An electron in a spherical shell with a metal core and a Robin wall: local-energy bounds

In effective atomic units, H = −½∇² − 1/(r² − 4) acts in the 3D continuum region 2 < r < 6, with ψ = 0 at r = 2 and ∂ψ/∂r = −ψ at r = 6. The potential is the attraction to the electron's image in a grounded metal core. Bound E, the lowest level with ℓ = 0, from both sides. Levels are counted within that sector.

Bounds are rounded outwards (lower ones down, upper ones up). Gaps come from the printed numbers.

Put r = 2 + 4x and write the radial function as f(x)/r. On 0 < x < 1,
  Hf = [−(x + x²)f″ − 2f]/(32x + 32x²).
The boundary conditions are f(0) = 0 and f′(1) = −(10/3)f(1). If f > 0 inside, E lies between the extremes of the local energy e = Hf/f (Barta). For e to stay finite, f needs f″(0) = −2f′(0).

For f = a₀ + a₁x + a₂x² + a₃x³ that means a₀ = 0, a₁ + a₂ = 0 and 10a₀ + 13a₁ + 16a₂ + 19a₃ = 0, so f = 19x − 19x² + 3x³ = x(19 − 19x + 3x²). Then e = (29 − 12x)/(304 − 256x² + 48x³), which is least near x = 0.28 and greatest at x = 1, so 0.0899 ≤ E ≤ 17/96.

Degree 4 allows:
  f = x(21 − 21x + x² + 2x³) = 21x − 21x² + x³ + 2x⁴,
  f′ = 21 − 42x + 3x² + 8x³,
  f″ = −42 + 6x + 24x²,
  (32x + 32x²)·Hf = 78x² − 32x³ − 28x⁴,
  e = (39 − 16x − 14x²)/(336 − 320x² + 48x³ + 32x⁴).
Expand both polynomials in x^j(1 − x)^(4 − j):
j | numerator | denominator | ratio
0 | 39 | 336 | 0.1161
1 | 140 | 1344 | 0.1042
2 | 172 | 1696 | 0.1014
3 | 80 | 752 | 0.1064
4 | 9 | 96 | 0.0938
The denominators are positive, so f has no other zero and e is a weighted mean of the ratios. Rows 4 and 0, rounded outwards, prove 0.0937 ≤ E ≤ 0.1161.

Degree 7 does better:
  f = x(124 − 124x + 14x² − 9x³ + 22x⁴ − 11x⁵ + 2x⁶) = 124x − 124x² + 14x³ − 9x⁴ + 22x⁵ − 11x⁶ + 2x⁷,
  f′ = 124 − 248x + 42x² − 36x³ + 110x⁴ − 66x⁵ + 14x⁶,
  f″ = −248 + 84x − 108x² + 440x³ − 330x⁴ + 84x⁵,
  (32x + 32x²)·Hf = 412x² − 4x³ − 314x⁴ − 154x⁵ + 268x⁶ − 88x⁷,
  e = (206 − 2x − 157x² − 77x³ + 134x⁴ − 44x⁵)/(1984 − 1760x² + 80x³ + 208x⁴ + 176x⁵ − 144x⁶ + 32x⁷).
Expand both polynomials in x^j(1 − x)^(7 − j):
j | numerator | denominator | ratio
0 | 206 | 1984 | 0.103831
1 | 1440 | 13888 | 0.103687
2 | 4157 | 39904 | 0.104175
3 | 6318 | 60720 | 0.104051
4 | 5426 | 52368 | 0.103613
5 | 2622 | 25344 | 0.103456
6 | 651 | 6240 | 0.104327
7 | 60 | 576 | 0.104167
Rows 5 and 6 prove 0.103456 ≤ E ≤ 0.104327. Subdivision sharpens that to 0.103793 ≤ E ≤ 0.104185, with e least near x = 0.67.

The next level in the sector is Δ ≈ 0.631 higher. Polynomials fitted to flatten e about a numerical solution's energy, checked exactly, give:
degree | lower | upper | gap/Δ | seconds
5 | 0.1016 | 0.1067 | 0.0081 | 0.009
7 | 0.10383 | 0.10395 | 1.9e-4 | 0.01
9 | 0.1038880 | 0.1038923 | 6.8e-6 | 0.01
11 | 0.10389009 | 0.10389023 | 2.2e-7 | 0.02

At E ≈ 0.10389 the eigenfunction's series begins x − x² + 0.113x³ − 0.0751x⁴ + 0.200x⁵, and f/124 begins x − x² + 0.113x³ − 0.0726x⁴ + 0.177x⁵. The printed f of degree 7 has ⟨r⟩ ≈ 4.262, against 4.262 for the eigenfunction (both uncertified). Its bounds are 6.2e-4 Δ apart, while its mean energy is only 5.5e-9 Δ above E (from unrounded values).

The sector's lowest level of H + gr² is concave in g, with slope ⟨r²⟩. Local-energy bounds put it above 0.1057803 at g = 0.0001, above 0.1019982 at g = −0.0001 and below 0.1038902 at g = 0. The two chords give 18.901 ≤ ⟨r²⟩ ≤ 18.920.